BH₄⁸⁺ as a regular pentagon: a lower bound from the local energy of a combination of Slater functions

An electron moves around these fixed nuclei, with positions (x, y, z) in bohr:
  1: charge 5 at (0.009, 0, 0)
  2: charge 1 at (−0.155, 0.227, 0)
  3: charge 1 at (−0.422, 0.14, 0)
  4: charge 1 at (−0.422, −0.14, 0)
  5: charge 1 at (−0.155, −0.227, 0)
E is the ground-state energy. In atomic units, without the constant repulsion between the nuclei, H = −∇²/2 + V, where V is the sum over the nuclei of −(charge)/(distance from the nucleus). Write Δ for ∇².
A variational calculation with many Gaussians gives E ≈ −23.575 (computed). The task is to prove a lower bound without a basis set.

Terms that are alike share a coefficient, and are written as sums:
  Σ is over all the nuclei
  Σ_A is over nucleus 1
  Σ_B is over nuclei 2 and 5
  Σ_C is over nuclei 3 and 4
  Σ_K is over the pairs (1, 2) and (1, 5), 0.28 apart
  Σ_L is over the pairs (2, 3) and (5, 4), 0.28 apart
  Σ_M is over the pair (3, 4), 0.28 apart
Inside a sum, a is the electron's distance from the first nucleus and b from the second. So |∇a| = 1 and Δa = 2/a, and c = ∇a·∇b is the cosine of the angle between the directions to the two nuclei. Also r² = x² + y² + z².

For a positive function P, which may have cusps but no kink across a surface, the local energy of φ = P is
  W = Hφ/φ = V − ΔP/(2P).
For any state ψ, integration by parts gives ⟨ψ|H − W|ψ⟩ = ∫|∇ψ − ψ∇φ/φ|²/2 ≥ 0, so E ≥ inf W (Barta's inequality). If P is a linear combination of fixed functions, W ≥ a given bound is one linear constraint on the coefficients for each point, so the best bound comes from linear programs, and needs no integrals. Only a few constraints are active. Adding a multiple of f to P changes W at the rate ((V − W)f − Δf/2)/P. The sum of these rates, weighted by the active constraints' Lagrange multipliers, is the rate at which the best bound starts to change, so it gives the coefficient's sign. The exception is an f that outgrows P far away, as a negative coefficient would then make P negative. Limits are for ε → 0⁺. Where W diverges, the constraint is that its leading coefficient is not negative, and the rates are those of that coefficient. The rates use the printed coefficients. Multipliers and optimized values are only computed. The multipliers add up to 1, apart from those where W diverges, and negligible ones are left out. “Proved” means that P > 0 and W ≥ the bound were verified for all configurations by interval arithmetic on boxes, with 1/r as a coordinate far away, and with each pole bounded through its coefficient. Proved bounds are rounded down, and the gaps and their percentages come from the bounds and E as printed.

Far away, W tends to −k²/2 if P falls off as exp(−kr), so the bound can only approach E if k ≤ √(−2E) ≈ 6.87. Start with equal orbitals on all the nuclei, P = Σ(exp(−6.1a)). At a nucleus, W has a pole with coefficient 6.1/P minus the charge. For one nucleus of each kind:
  nucleus 1: P ≈ 1.488, coefficient −0.901
  nucleus 2: P ≈ 1.487, coefficient 3.102
  nucleus 3: P ≈ 1.487, coefficient 3.102
A negative pole leaves W unbounded below, so this gives no bound.

Each new term comes from a scan of simple ones, with exponents and constants sized from the variational calculation. Every candidate in turn is added, with all the coefficients roughly optimized, and is set aside if that fails or makes them very large. One of the rest is picked by how close its bound comes to the computed E, with a penalty for a long formula. The other candidates shown are sampled afterwards, favouring those that gain, but leaving out any that beat it or nearly tie. Pairs of the candidates shown are tried too, though some may be skipped. A pair is kept only if it looks clearly better than those tried that include the term picked and have no tiny coefficient. The search also tries dropping a term that it added earlier. These tries are reported only when they are adopted.

Round 1. About 110 candidates are tried for a term βf, including these:
  f = Σ_K(exp(−6.1a)/(1 + b)), Δf = Σ_K((−12.2/(a(1 + b)) + 37.21/(1 + b) − 2/(b(1 + b)²) + 12.2c/(1 + b)² + 2/(1 + b)³) exp(−6.1a)).
  f = Σ_M((a + b)² exp(−3.05a − 3.05b)), Δf = Σ_M((4(a + b)/a − 6.1(a + b)²/a + 4(a + b)/b − 6.1(a + b)²/b + 4(1 + c) − 24.4(1 + c)(a + b) + 18.605(1 + c)(a + b)²) exp(−3.05a − 3.05b)). It outgrows P far away, so β ≥ 0.
  f = Σ_L(exp(−6.1a)/(1 + b)), Δf = Σ_L((−12.2/(a(1 + b)) + 37.21/(1 + b) − 2/(b(1 + b)²) + 12.2c/(1 + b)² + 2/(1 + b)³) exp(−6.1a)).
  f = Σ_K(exp(−6.1a)/(0.2 + b)), Δf = Σ_K((−12.2/(a(0.2 + b)) + 37.21/(0.2 + b) − 2/(b(0.2 + b)²) + 12.2c/(0.2 + b)² + 2/(0.2 + b)³) exp(−6.1a)).
  f = Σ_C(a exp(−10a)), Δf = Σ_C((2/a − 40 + 100a) exp(−10a)).
With all the coefficients optimized again:
  f | best β | bound
  Σ_K(exp(−6.1a)/(1 + b)) | 4.1 | −30
  Σ_M((a + b)² exp(−3.05a − 3.05b)) | no bound
  Σ_L(exp(−6.1a)/(1 + b)) | −1.1 | −36
  Σ_K(exp(−6.1a)/(0.2 + b)) | 0.78 | −31
  Σ_C(a exp(−10a)) | no bound
Keep Σ_K(exp(−6.1a)/(1 + b)), so that P = Σ(exp(−6.1a)) + β Σ_K(exp(−6.1a)/(1 + b)).
With β = 4, E ≥ −30.2 is proved, which leaves a gap of 6.6 to the computed E.
At the optimum, the active constraint is:
  (1) (−0.24, 0, 0), 0.23 from nuclei 3 and 4: multiplier 1

Round 2. About 110 candidates are tried for a term γf, including these:
  f = x exp(−6.1√(0.05 + r²))/(0.05 + r²), Δf = (−30.5x/((0.05 + r²)√(0.05 + r²)) − 10x/(0.05 + r²)² + 37.21r²x/(0.05 + r²)² + 30.5r²x/((0.05 + r²)²√(0.05 + r²)) + 8r²x/(0.05 + r²)³) exp(−6.1√(0.05 + r²)).
  f = Σ_B(a² exp(−10a)), Δf = Σ_B((6 − 60a + 100a²) exp(−10a)).
  f = Σ_L((a − b)² exp(−3.05a − 3.05b)), Δf = Σ_L((4(a − b)/a − 6.1(a − b)²/a − 4(a − b)/b − 6.1(a − b)²/b + 4(1 − c) + 18.605(1 + c)(a − b)²) exp(−3.05a − 3.05b)).
  f = x exp(−6.1√(0.2 + r²))/(0.2 + r²), Δf = (−30.5x/((0.2 + r²)√(0.2 + r²)) − 10x/(0.2 + r²)² + 37.21r²x/(0.2 + r²)² + 30.5r²x/((0.2 + r²)²√(0.2 + r²)) + 8r²x/(0.2 + r²)³) exp(−6.1√(0.2 + r²)).
  f = Σ_K((a − b)² exp(−3.05a − 3.05b)), Δf = Σ_K((4(a − b)/a − 6.1(a − b)²/a − 4(a − b)/b − 6.1(a − b)²/b + 4(1 − c) + 18.605(1 + c)(a − b)²) exp(−3.05a − 3.05b)).
  f = Σ_L((a² − b²) exp(−10a)), Δf = Σ_L((−60a + 20b²/a + 100a² − 100b² + 40bc) exp(−10a)).
With all the coefficients optimized again:
  f | rate at (1) | best γ | bound
  x exp(−6.1√(0.05 + r²))/(0.05 + r²) | −3.7 | −0.46 | −28.5
  Σ_B(a² exp(−10a)) | 0.064 | 37 | −28.2
  Σ_L((a − b)² exp(−3.05a − 3.05b)) | −0.26 | −13 | −27.3
  x exp(−6.1√(0.2 + r²))/(0.2 + r²) | −0.46 | −4.1 | −28.5
  Σ_K((a − b)² exp(−3.05a − 3.05b)) | −0.22 | −13 | −27.1
  Σ_L((a² − b²) exp(−10a)) | 0.23 | 4.3 | −29.1
Keep Σ_K((a − b)² exp(−3.05a − 3.05b)), so that P = Σ(exp(−6.1a)) + β Σ_K(exp(−6.1a)/(1 + b)) + γ Σ_K((a − b)² exp(−3.05a − 3.05b)).
With γ = −13 and β = 3.5, E ≥ −27.2 is proved, which leaves a gap of 3.6.

Round 3. So far k = 6.1. Try other values in P = Σ(exp(−ka)) + β Σ_K(exp(−ka)/(1 + b)) + γ Σ_K((a − b)² exp(−0.5ka − 0.5kb)), optimizing the coefficients for each:
  k = 4.9: −29.9
  k = 5.4: −28.3
  k = 5.9: −27.3
  k = 6.1: −27.1
  k = 6.4: −27.2
  k = 6.8: −28.2
So k stays at 6.1.

Round 4. About 100 candidates are tried for a term δf, including these:
  f = Σ_B(a² exp(−10a)).
  f = Σ_A(exp(−6.1a)/(1 + a)), Δf = Σ_A((−12.2/(a(1 + a)) + 37.21/(1 + a) − 2/(a(1 + a)²) + 12.2/(1 + a)² + 2/(1 + a)³) exp(−6.1a)).
  f = y² exp(−6.1√(0.05 + r²))/(0.05 + r²), Δf = (2/(0.05 + r²) − 42.7y²/((0.05 + r²)√(0.05 + r²)) − 14y²/(0.05 + r²)² + 37.21r²y²/(0.05 + r²)² + 30.5r²y²/((0.05 + r²)²√(0.05 + r²)) + 8r²y²/(0.05 + r²)³) exp(−6.1√(0.05 + r²)).
  f = Σ_M(b² exp(−6.1a) + a² exp(−6.1b)), Δf = Σ_M((6 − 12.2b²/a + 37.21b² − 24.4bc) exp(−6.1a) + (6 − 12.2a²/b + 37.21a² − 24.4ac) exp(−6.1b)). It outgrows P far away, so δ ≥ 0.
  f = Σ_M((a − b) exp(−6.1a) + (b − a) exp(−6.1b)), Δf = Σ_M((2/a − 12.2(a − b)/a − 2/b + 12.2(c − 1) + 37.21(a − b)) exp(−6.1a) + (−2/a + 2/b − 12.2(b − a)/b + 12.2(c − 1) + 37.21(b − a)) exp(−6.1b)).
  f = Σ_M(ab exp(−5a − 5b)), Δf = Σ_M((2a/b + 2b/a − 10a(2 + c) − 10b(2 + c) + 2c + 50ab(1 + c)) exp(−5a − 5b)).
  f = Σ_L((a − b) exp(−6.1a)), Δf = Σ_L((2/a − 12.2(a − b)/a − 2/b + 12.2(c − 1) + 37.21(a − b)) exp(−6.1a)).
With all the coefficients optimized again:
  f | best δ | bound
  Σ_B(a² exp(−10a)) | 16 | −26.9
  Σ_A(exp(−6.1a)/(1 + a)) | 2.4 | −26.9
  y² exp(−6.1√(0.05 + r²))/(0.05 + r²) | −1.5 | −26.5
  Σ_M(b² exp(−6.1a) + a² exp(−6.1b)) | no gain (meaning under about 1% of what is left to gain)
  Σ_M((a − b) exp(−6.1a) + (b − a) exp(−6.1b)) | 1.7 | −26.1
  Σ_M(ab exp(−5a − 5b)) | 62 | −25.9
  Σ_L((a − b) exp(−6.1a)) | 0.54 | −26.9
Keep Σ_M(ab exp(−5a − 5b)), so that P = Σ(exp(−6.1a)) + β Σ_K(exp(−6.1a)/(1 + b)) + γ Σ_K((a − b)² exp(−3.05a − 3.05b)) + δ Σ_M(ab exp(−5a − 5b)).
With δ = 60, γ = −11.9 and β = 4.2, E ≥ −26.1 is proved, which leaves a gap of 2.5.
At the optimum, the active constraints are:
  (1) (−0.23, 0, 0), 0.24 from nuclei 1, 2, 3, 4 and 5: multiplier 0.6
  (2) (0.15, 0, 0), 0.14 from nucleus 1: multiplier 0.37
  (3) (−0.21, 0.25, 0), 0.060 from nucleus 2: multiplier 0.03
  (4) (ε − 0.422, 0.14, 0), on nucleus 3: the coefficient of 1/ε in W, multiplier 0.25

Round 5. About 100 candidates are tried for a term ηf, including these:
  f = Σ_L((a + b) exp(−3.05a − 3.05b)), Δf = Σ_L((2/a − 6.1(a + b)/a + 2/b − 6.1(a + b)/b − 12.2(1 + c) + 18.605(1 + c)(a + b)) exp(−3.05a − 3.05b)). It outgrows P far away, so η ≥ 0.
  f = Σ_B(a² exp(−6.1a)), Δf = Σ_B((6 − 36.6a + 37.21a²) exp(−6.1a)). It outgrows P far away, so η ≥ 0.
  f = Σ_K(exp(−3.05a − 3.05b)/(a + b)), Δf = Σ_K((−6.1/(a(a + b)) − 6.1/(b(a + b)) + 18.605(1 + c)/(a + b) − 2/(a(a + b)²) − 2/(b(a + b)²) + 12.2(1 + c)/(a + b)² + 4(1 + c)/(a + b)³) exp(−3.05a − 3.05b)).
  f = y² exp(−6.1√(0.05 + r²))/(0.05 + r²).
  f = Σ_L(exp(−3.05a − 3.05b)/(a + b)), Δf = Σ_L((−6.1/(a(a + b)) − 6.1/(b(a + b)) + 18.605(1 + c)/(a + b) − 2/(a(a + b)²) − 2/(b(a + b)²) + 12.2(1 + c)/(a + b)² + 4(1 + c)/(a + b)³) exp(−3.05a − 3.05b)).
  f = Σ_A(exp(−6.1a)/(0.2 + a)), Δf = Σ_A((−12.2/(a(0.2 + a)) + 37.21/(0.2 + a) − 2/(a(0.2 + a)²) + 12.2/(0.2 + a)² + 2/(0.2 + a)³) exp(−6.1a)).
With all the coefficients optimized again:
  f | rates at (1), (2), (3), (4) | weighted sum | best η | bound
  Σ_L((a + b) exp(−3.05a − 3.05b)) | 0.059, −0.51, −1.3, −0.15 | −0.23 | no gain
  Σ_B(a² exp(−6.1a)) | −0.055, −0.088, −0.75, −0.016 | −0.092 | no gain
  Σ_K(exp(−3.05a − 3.05b)/(a + b)) | −2.9, −5.4, 8.0, −0.12 | −3.5 | −0.092 | −25.72
  y² exp(−6.1√(0.05 + r²))/(0.05 + r²) | −0.45, −0.88, 0.22, −0.0022 | −0.59 | −0.65 | −25.56
  Σ_L(exp(−3.05a − 3.05b)/(a + b)) | −2.9, −1.2, 67, 4.5 | 0.95 | no gain
  Σ_A(exp(−6.1a)/(0.2 + a)) | −2.5, 0.33, −3.0, −0.056 | −1.5 | −0.043 | −25.89
Keep y² exp(−6.1√(0.05 + r²))/(0.05 + r²), so that P = Σ(exp(−6.1a)) + β Σ_K(exp(−6.1a)/(1 + b)) + γ Σ_K((a − b)² exp(−3.05a − 3.05b)) + δ Σ_M(ab exp(−5a − 5b)) + ηy² exp(−6.1√(0.05 + r²))/(0.05 + r²).
With η = −0.7, δ = 60, γ = −11.7 and β = 3.9, E ≥ −25.6 is proved, which leaves a gap of 2.0.
At the optimum, the active constraints are:
  (1) (0.17, 0.13, 0), 0.21 from nucleus 1: multiplier 0.577
  (2) (−0.23, 0, 0), 0.24 from nuclei 1, 2, 3, 4 and 5: multiplier 0.38
  (3) (−0.21, 0.26, 0), 0.064 from nucleus 2: multiplier 0.04
  (4) (0.13, 0, 0), 0.12 from nucleus 1: multiplier 0.003
  (5) (ε − 0.422, 0.14, 0), on nucleus 3: the coefficient of 1/ε in W, multiplier 0.12

Round 6. About 100 candidates are tried for a term ζf, including these:
  f = Σ_M(exp(−3.05a − 3.05b)/(a + b)), Δf = Σ_M((−6.1/(a(a + b)) − 6.1/(b(a + b)) + 18.605(1 + c)/(a + b) − 2/(a(a + b)²) − 2/(b(a + b)²) + 12.2(1 + c)/(a + b)² + 4(1 + c)/(a + b)³) exp(−3.05a − 3.05b)).
  f = Σ_M((a − b) exp(−6.1a) + (b − a) exp(−6.1b)).
  f = Σ_K(ab exp(−3.05a − 3.05b)), Δf = Σ_K((2a/b + 2b/a − 6.1a(2 + c) − 6.1b(2 + c) + 2c + 18.605ab(1 + c)) exp(−3.05a − 3.05b)). It outgrows P far away, so ζ ≥ 0.
  f = exp(−6.1√(0.05 + r²)), Δf = (37.21r²/(0.05 + r²) + 6.1r²/((0.05 + r²)√(0.05 + r²)) − 18.3/√(0.05 + r²)) exp(−6.1√(0.05 + r²)).
  f = Σ_K(exp(−10a − 10b)), Δf = Σ_K((−20/a − 20/b + 200 + 200c) exp(−10a − 10b)).
  f = Σ_M((a − b)² exp(−3.05a − 3.05b)), Δf = Σ_M((4(a − b)/a − 6.1(a − b)²/a − 4(a − b)/b − 6.1(a − b)²/b + 4(1 − c) + 18.605(1 + c)(a − b)²) exp(−3.05a − 3.05b)).
With all the coefficients optimized again:
  f | rates at (1), (2), (3), (4), (5) | weighted sum | best ζ | bound
  Σ_M(exp(−3.05a − 3.05b)/(a + b)) | −0.22, −1.6, −2.4, −0.35, 4.7 | −0.27 | no gain
  Σ_M((a − b) exp(−6.1a) + (b − a) exp(−6.1b)) | 0.016, 0.67, 0.023, 0.014, −1.3 | 0.11 | 1.2 | −25.45
  Σ_K(ab exp(−3.05a − 3.05b)) | −0.0036, −0.053, −0.59, −0.26, −0.016 | −0.049 | no gain
  exp(−6.1√(0.05 + r²)) | 0.71, 0.091, −0.40, 0.19, −0.029 | 0.43 | 0.46 | −25.48
  Σ_K(exp(−10a − 10b)) | −0.26, −0.34, −0.23, −0.45, −0.00046 | −0.29 | −1.5 | −25.26
  Σ_M((a − b)² exp(−3.05a − 3.05b)) | −0.0026, −0.11, −0.000075, −0.0023, 0.17 | −0.023 | −8.0 | −25.41
Keep Σ_K(exp(−10a − 10b)), so that P = Σ(exp(−6.1a)) + β Σ_K(exp(−6.1a)/(1 + b)) + γ Σ_K((a − b)² exp(−3.05a − 3.05b)) + δ Σ_M(ab exp(−5a − 5b)) + ηy² exp(−6.1√(0.05 + r²))/(0.05 + r²) + ζ Σ_K(exp(−10a − 10b)).
With ζ = −1.5, η = −0.6, δ = 62, γ = −10.3 and β = 3.8, E ≥ −25.29 is proved, which leaves a gap of 1.7.

In all, P = Σ(exp(−6.1a)) + 3.8 Σ_K(exp(−6.1a)/(1 + b)) − 10.3 Σ_K((a − b)² exp(−3.05a − 3.05b)) + 62 Σ_M(ab exp(−5a − 5b)) − 0.6y² exp(−6.1√(0.05 + r²))/(0.05 + r²) − 1.5 Σ_K(exp(−10a − 10b))
gives E ≥ −25.29. The gap is 7.3% of the binding energy, −E.